The transverse-field Ising model on a 10-site fragment of the triangular lattice, at Γ = 1

With Pauli matrices on 10 sites, H = C − Γ Σ Xᵢ and C = Σ J ZᵢZⱼ over 15 bonds:
J = 1 on 1–2, 1–3, 2–3, 2–5, 2–6, 3–6, 3–7, 4–5, 4–9, 5–6, 5–9, 6–7, 7–8, 7–10, 8–10
Bound the lowest energy E₀.

Bounds are rounded outwards (lower ones down, upper ones up), and the values g(b) are rounded down before they are summed. Errors come from the printed bounds.

C is least, −5, in 234 configurations, such as {2,4,7} down, which frustrates 1–3, 3–6, 5–6, 5–9, 8–10. So −5 − 10×1 = −15 ≤ E₀ ≤ −10, the energy with every X = 1. Give each site half of its bonds' energy, of size at most ½Σ|J|. Xᵢ anticommutes with that, so E₀ ≥ −5×√(1² + 1²) − 5×√(1² + 2²) ≥ −18.252. That ignores frustration. Sharing out only 0.2C, and bounding the rest by C's minimum, E₀ ≥ −0.8×5 − 5×√(1² + 0.2²) − 5×√(1² + 0.4²) ≥ −14.485.

No off-diagonal element is positive, so E₀ ≥ min Hψ/ψ over configurations, for any ψ > 0 (Barta). Take ψ = r^(C/2) with r = 0.722. If flipping site i raises C by 2bᵢ, then Hψ/ψ = Σ g(bᵢ) with g(b) = −b/2 − 0.722ᵇ, which is at least −2.272 at b = 4, −1.522 at 2, −1 at 0, −0.919 at −2, −1.681 at −4. The worst configuration at each value of C:
C | configurations | down spins of the worst | Hψ/ψ
−5 | 234 | {2,4,7} | 2g(4) + g(2) + 7g(0) ≥ −13.066
−1 | 426 | {3,5} | 2g(4) + 5g(0) + 3g(−2) ≥ −12.301
3 | 260 | {2,4} | g(4) + g(2) + 3g(0) + 4g(−2) + g(−4) ≥ −12.151
7 | 84 | {4,8} | 2g(2) + 2g(0) + 3g(−2) + 3g(−4) ≥ −12.844
11 | 18 | {4} | g(2) + g(0) + 4g(−2) + 4g(−4) ≥ −12.922
15 | 2 | {} | 5g(−2) + 5g(−4) ≥ −13
So Barta's bound is E₀ ≥ −13.066.

The eigenvector certifies −12.35776 ≤ E₀ ≤ −12.35775. It has mean X ≈ 0.86, and weight ≈ 0.73 on the 234 minima of C. Optimized Barta and Rayleigh bounds, with sizes counted after symmetry, and errors from that upper end relative to the 2.35775 that it gains below −10:
  log ψ ∝ C (1 parameter): −13.063 (30%) and −12.321 (1.6%)
  a weight per bond (7 parameters): −12.939 (25%) and −12.325 (1.4%)
  + ZᵢZⱼ at distance 2 (13 parameters): −12.532 (7.4%) and −12.3545 (0.14%)
  + all ZᵢZⱼ (17 parameters): −12.521 (6.9%) and −12.3555 (0.095%)
  + any function of each bᵢ (23 parameters, 0.1 s): −12.392 (1.5%) and −12.35751 (0.010%)
Minimizing ⟨H⟩ subject only to ⟨O†O⟩ ≥ 0 needs no enumeration. It gives −12.661 (13%; 56 moments) with O spanned by 1 and single Paulis, −12.661 (13%; 124 moments) with bond ZZ too and −12.3619 (0.18%; 709 moments, 0.5 s) with all bond strings.

The two simple lower bounds at other fields, each retuned, with wC shared out among the sites and the rest bounded by C's minimum:
Γ | w | anticommutation ≥ | r | Barta ≥ | E₀ ≤
0.25 | 0.05 | −7.38 | 0.52 | −6.86 | −6.53
3 | 0.65 | −33.45 | 0.8663 | −31.64 | −31.04
10 | 1 | −101.24 | 0.9532 | −100.60 | −100.35